Stability against breakup of charges (+3, −1, −1, −1, −1) of masses (10, 5, 1.5, 1, 1) in a plane

Five point charges move in a continuous plane, with H = Σ pᵢ²/2mᵢ + Σᵢ<ⱼ qᵢqⱼ/rᵢⱼ and ħ = 1. Particles 1 to 5 have charges +3, −1, −1, −1, −1 and masses 10, 5, 1.5, 1, 1. E is the bottom of the spectrum, at zero total momentum, with identical particles symmetric in space. Labels such as 12 name groups of particles. Is there a bound state, and by how much?

All bounds are rounded outwards (lower ones down, upper ones up). Percentages come from the printed numbers and, except the first trial function's, are rounded down.

By the HVZ theorem the continuum starts at the lowest breakup into two fragments. A trial energy proves binding only against lower bounds on those. A fragment with no attraction counts as 0, and a pair with attraction −g/r and ν = 1/mᵢ + 1/mⱼ has −2g²/ν. Triples are bounded below by a verified local energy (Barta) or by their pairs, and quadruples by a splitting into triples. Upper bounds come from Gaussians or from their own breakups. Rounded outwards:
12: g = 3, ν = 0.3, energy −60
13: g = 3, ν = 23/30, energy [−23.479, −23.478]
14, 15: g = 3, ν = 1.1, energy [−16.364, −16.363]
123: [−72.340, −72.114], at least 20% below its pair 12
124, 125: [−68.248, −68.002], at least 13% below its pair 12
134, 135: [−33.036, −32.942], at least 40% below its pair 13
145: [−26.873, −26.815], at least 63% below its pair 14
1234, 1235: [−76.070, −75.285]
1245: [−72.572, −71.920]
1345: [−38.511, −37.819]

The breakups, up to symmetry, are:
fragments | their charges | energy
1234 + 5 | 0, −1 | [−76.070, −75.285]
123 + 45 | +1, −2 | [−72.340, −72.114]
1245 + 3 | 0, −1 | [−72.572, −71.920]
124 + 35 | +1, −2 | [−68.248, −68.002]
345 + 12 | −3, +2 | −60
1345 + 2 | 0, −1 | [−38.511, −37.819]
134 + 25 | +1, −2 | [−33.036, −32.942]
145 + 23 | +1, −2 | [−26.873, −26.815]
245 + 13 | −3, +2 | [−23.479, −23.478]
234 + 15 | −3, +2 | [−16.364, −16.363]
2345 + 1 | −4, +3 | 0
The lowest is 1234 + 5.

A first trial function is exp(−Σ aᵢⱼrᵢⱼ²), with a₁₂ = 160, a₁₃ = 11, a₁₄ = a₁₅ = 0.71 and the rest zero. Its kinetic energy is Σaν ≈ (160 × 0.3 + 11 × 23/30 + 2 × 0.71 × 1.1) ≈ 58.0. Each ⟨1/r⟩ is √(2π/Ω), where Ω is the pair's resistance in a network of conductances aᵢⱼ: Ω₁₂ = 0.006250, Ω₁₃ = 0.09091, Ω₁₄ = Ω₁₅ = 1.408, Ω₂₃ = 0.09716, Ω₂₄ = Ω₂₅ = 1.415, Ω₃₄ = Ω₃₅ = 1.499, Ω₄₅ = 2.817. The potential energy is −3 × 31.71 − 3 × 8.314 − 6 × 2.112 + 8.042 + 2 × 2.107 + 2 × 2.047 + 1.493 ≈ −114.9. The total, about −56.9, is 25% short of −76.070.

Sums of such Gaussians, symmetrized and with every aᵢⱼ locally optimized as a random search adds terms, under a growing cap on their widths, give in ball arithmetic the upper bounds U. Margins are relative, and rounded down.
Gaussians | U | margin below −76.070 | below −75.285 (no proof) | seconds
1 | −57.7 | −24.2% | −23.4% | 0.04
4 | −71.9 | −5.49% | −4.50% | 0.2
12 | −74.8 | −1.67% | −0.645% | 0.7
35 | −75.665 | −0.533% | 0.504% | 1.9
100 | −75.859 | −0.278% | 0.762% | 6.8
300 | −75.895 | −0.231% | 0.810% | 31

The best U is 0.61 below the fragments' own upper bound, but two upper bounds prove nothing. Binding stays unproved until 1234 + 5 can be shown to lie above −75.895. A separate splitting of H into triples gives E ≥ −77.80, so the binding energy is at most 2.52.

In the last trial state (⟨1/r⟩ is rounded so as to raise the energy, and ⟨r⟩ is uncertified):
pairs | qᵢqⱼ | ⟨1/r⟩ | ⟨r⟩ | ⟨r⟩ of the pair alone
12 | −3 | 39.195 | 0.0516 | 0.0500
13 | −3 | 10.854 | 0.202 | 0.128
14, 15 | −3 | 4.6269 | 0.555 | 0.183
23 | +1 | 9.2326 | 0.209 | –
24, 25 | +1 | 4.2842 | 0.557 | –
34, 35 | +1 | 3.1613 | 0.618 | –
45 | +1 | 1.9994 | 0.883 | –